Seven neutrons in the 0j15/2 shell with a Gaussian force: bounds on the lowest I = 3/2 level

Seven neutrons occupy one j = 15/2 orbit, a finite basis of 16 states. In MeV,
H = −2 n₀ − 1.78 n₂ − 1.39 n₄ − 1.01 n₆ − 0.71 n₈ − 0.51 n₁₀ − 0.36 n₁₂ − 0.21 n₁₄,
where n_J counts the pairs of angular momentum J = 0, 2, …, 14. The pair energies come, scaled and rounded, from an attraction ∝ exp(−r²/μ²) that acts only in even partial waves, with μ = 2 in units of the oscillator length. Bound E, the lowest of the ten levels with total spin I = 3/2.

Bounds are rounded outwards (lower ones down, upper ones up), and the certificate's collected terms down. Gaps and percentages come from the printed numbers.

⟨H⟩ depends only on the mean n_J ≥ 0, so minimizing it under any conditions that every state obeys bounds E from below. There are 7·6/2 = 21 pairs, so E ≥ 21·(−2) = −42. Written as a sum over pairs, I² fixes X = 6 n₂ + 20 n₄ + 42 n₆ + 72 n₈ + 110 n₁₀ + 156 n₁₂ + 210 n₁₄ at I(I + 1) + 7·5·j(j + 1) = 15/4 + 8925/4 = 2235. These sum rules give −22.95, at n₀ = 145/14 and n₁₄ = 149/14.

The square of the rank-k multipole operator (k = 2, …, 15) can't be negative. Recoupled into pairs, it is G_k = 7 + 2 Σ R_k(J) n_J ≥ 0, with R_k(J) = −16{15/2 15/2 J; 15/2 15/2 k} (a 6j symbol). With v particles unpaired (the seniority), the quasi-spin Casimir gives n₀ = (7 − v)(11 − v)/32. The levels divide into 1 with v = 3, 3 with v = 5 and 6 with v = 7, so n₀ ≤ 1.

Of these 15 inequalities the minimum violates eight. Each step imposes the violated one that raises the bound most. Only the closest runners-up are named, and bounds come from the unrounded minima.
1. G₃ = 7 − (881790 n₀ + 642694 n₂ + 194470 n₄ − 236642 n₆ − 400722 n₈ − 164970 n₁₀ + 294294 n₁₂ + 248430 n₁₄)/440895 is −19.7 there. Imposing G₃ ≥ 0 gives E ≥ −17.44, at n₀ ≈ 5.00, n₈ ≈ 8.16 and n₁₄ ≈ 7.85. In its place, G₁₅ (which was −14) would give −18.14, G₅ (which was −23) would give −19.48 and n₀ ≤ 1 would give −21.33.
2. G₁₅ ≈ 7 − 2 n₀ − 1.3725 n₂ − 0.5635 n₄ − 0.1342 n₆ − 0.0175 n₈ − 0.0011 n₁₀ − 3×10⁻⁵ n₁₂ − 2×10⁻⁷ n₁₄ is −3.14 there. Imposing G₁₅ ≥ 0 gives E ≥ −17.32, at n₀ ≈ 0.517, n₂ ≈ 3.57, n₆ ≈ 7.97 and n₁₄ ≈ 8.95. In its place, G₅ (which was −14) would give −17.33, n₀ ≤ 1 would give −17.33 and G₁₃ (which was −7.1) would give −17.35.
3. G₄ = 7 + (529074 n₀ + 297882 n₂ − 57214 n₄ − 233478 n₆ − 82278 n₈ + 179010 n₁₀ + 85722 n₁₂ − 248430 n₁₄)/264537 is −3.4 there. Imposing G₄ ≥ 0 gives E ≥ −17.17, at n₂ ≈ 3.26, n₄ ≈ 4.25, n₆ ≈ 0.390, n₈ ≈ 4.62 and n₁₄ ≈ 8.48. In its place, G₇ (which was −1.8) would give −17.29.
4. G₅ = 7 − (25194 n₀ + 9386 n₂ − 8758 n₄ − 7462 n₆ + 6738 n₈ + 4914 n₁₀ − 9438 n₁₂ + 11154 n₁₄)/12597 is −2.22 there. Imposing G₅ ≥ 0 gives E ≥ −17.06, at n₀ ≈ 2.15, n₄ ≈ 3.55, n₆ ≈ 4.93, n₁₀ ≈ 2.20 and n₁₄ ≈ 8.17.
5. Imposing n₀ ≤ 1 gives E ≥ −17.06, at n₀ = 1, n₂ ≈ 2.15, n₄ ≈ 2.16, n₆ ≈ 5.37, n₁₀ ≈ 2.16 and n₁₄ ≈ 8.17.
Now all 15 hold, and G₁₅ is no longer tight. For a certificate, subtract the conditions with rounded multipliers, collect terms, and give all 21 pairs the lowest coefficient:
H ≥ H − 0.2852 G₃ − 0.07765 G₄ − 0.07107 G₅ − 0.0003332 (1 − n₀) − 0.007281 (X − 2235)
≥ 13.2352 − 1.4425 n₀ − 1.4425 n₂ − 1.4425 n₄ − 1.4425 n₆ − 1.4313 n₈ − 1.4425 n₁₀ − 1.3839 n₁₂ − 1.4425 n₁₄
≥ 13.2352 − 21·1.4425 ≥ −17.06.
Leaving out one group at a time, the linear program falls to −21.26 without the odd-rank G_k, to −17.29 without the even-rank G_k and by just 0.0004 (before rounding) without seniority.

Trial states in this sector bound E from above. The one of seniority 3, with n_J ≈ 1.00, 0.73, 1.13, 3.29, 3.23, 4.46, 2.94, 4.23, gives E ≤ −14.69. One of greatest G₂, with n_J ≈ 0.14, 1.85, 1.87, 4.13, 2.32, 2.22, 3.28, 5.19, gives E ≤ −15.39. The best I = 3/2 vector in 464 determinants (80 ms), with n_J ≈ 0.07, 2.02, 1.81, 4.02, 2.39, 2.05, 3.58, 5.05, gives E ≤ −15.41. The best vector's excess of 1.65 MeV over −17.06 comes from the certificate's terms (multiplier times value in the unrounded state), led by 0.2852·2.96 for G₃ (51%), 0.07107·5.12 for G₅ (22%), 0.0586·3.58 for n₁₂ (13%) and 0.07765·2.54 for G₄ (12%).

For O of the form a†a†a† (T1) or a†a†a (T2), the three-body terms of O†O + OO† ≥ 0 cancel, which leaves 40 matrix conditions on the n_J, of size ≤ 8. Step 5 violates 26, above all T2 at rank 9/2. That one implies 6 n₀ + 19 n₂ + 30 n₄ + 22 n₆ + 7 n₈ + 17 n₁₀ + 106 n₁₂ − 77 n₁₄ ≥ 0, where step 5 has −363, and this cut alone gives −16.64. With all 40, a minimum (uncertified) has n_J ≈ 1.00, 1.68, 2.55, 2.81, 2.37, 1.98, 2.59, 6.02.
conditions | E ≥ | gap | time
sum rules | −22.95 | 315% | <1 ms
linear program | −17.06 | 69% | 2 ms
+ T1 | −16.57 | 49% | 30 ms
+ T2 | −16.27 | 36% | 80 ms
Gaps to the upper bound are shares of the 2.39 MeV of binding below −13.02, the mean energy of all states. So −16.27 ≤ E ≤ −15.41 MeV, with the lower bound from the T2 row, whose own certificate isn't printed.

Nearby spins have these numbers of levels, two lower bounds and upper bound.
I | levels | linear program | + T1, T2 | E ≤
1/2 | 4 | −17.08 | −16.25 | −15.28
3/2 | 10 | −17.06 | −16.27 | −15.41
5/2 | 13 | −17.02 | −16.24 | −15.54
7/2 | 17 | −16.97 | −16.19 | −15.66
9/2 | 21 | −16.91 | −16.13 | −15.87
11/2 | 24 | −16.83 | −16.06 | −15.85
13/2 | 25 | −16.73 | −15.97 | −15.76
15/2 | 29 | −16.62 | −15.89 | −15.58
The ground state lies at or below −15.87. Run on all 31 possible spins, listed or not, the linear program leaves I ≤ 23/2 for it, the least bound among the rest being −15.85 at I = 25/2. Adding T1 and T2 leaves I ≤ 15/2, the least bound among the rest being −15.85 at I = 25/2, where only the linear program was run.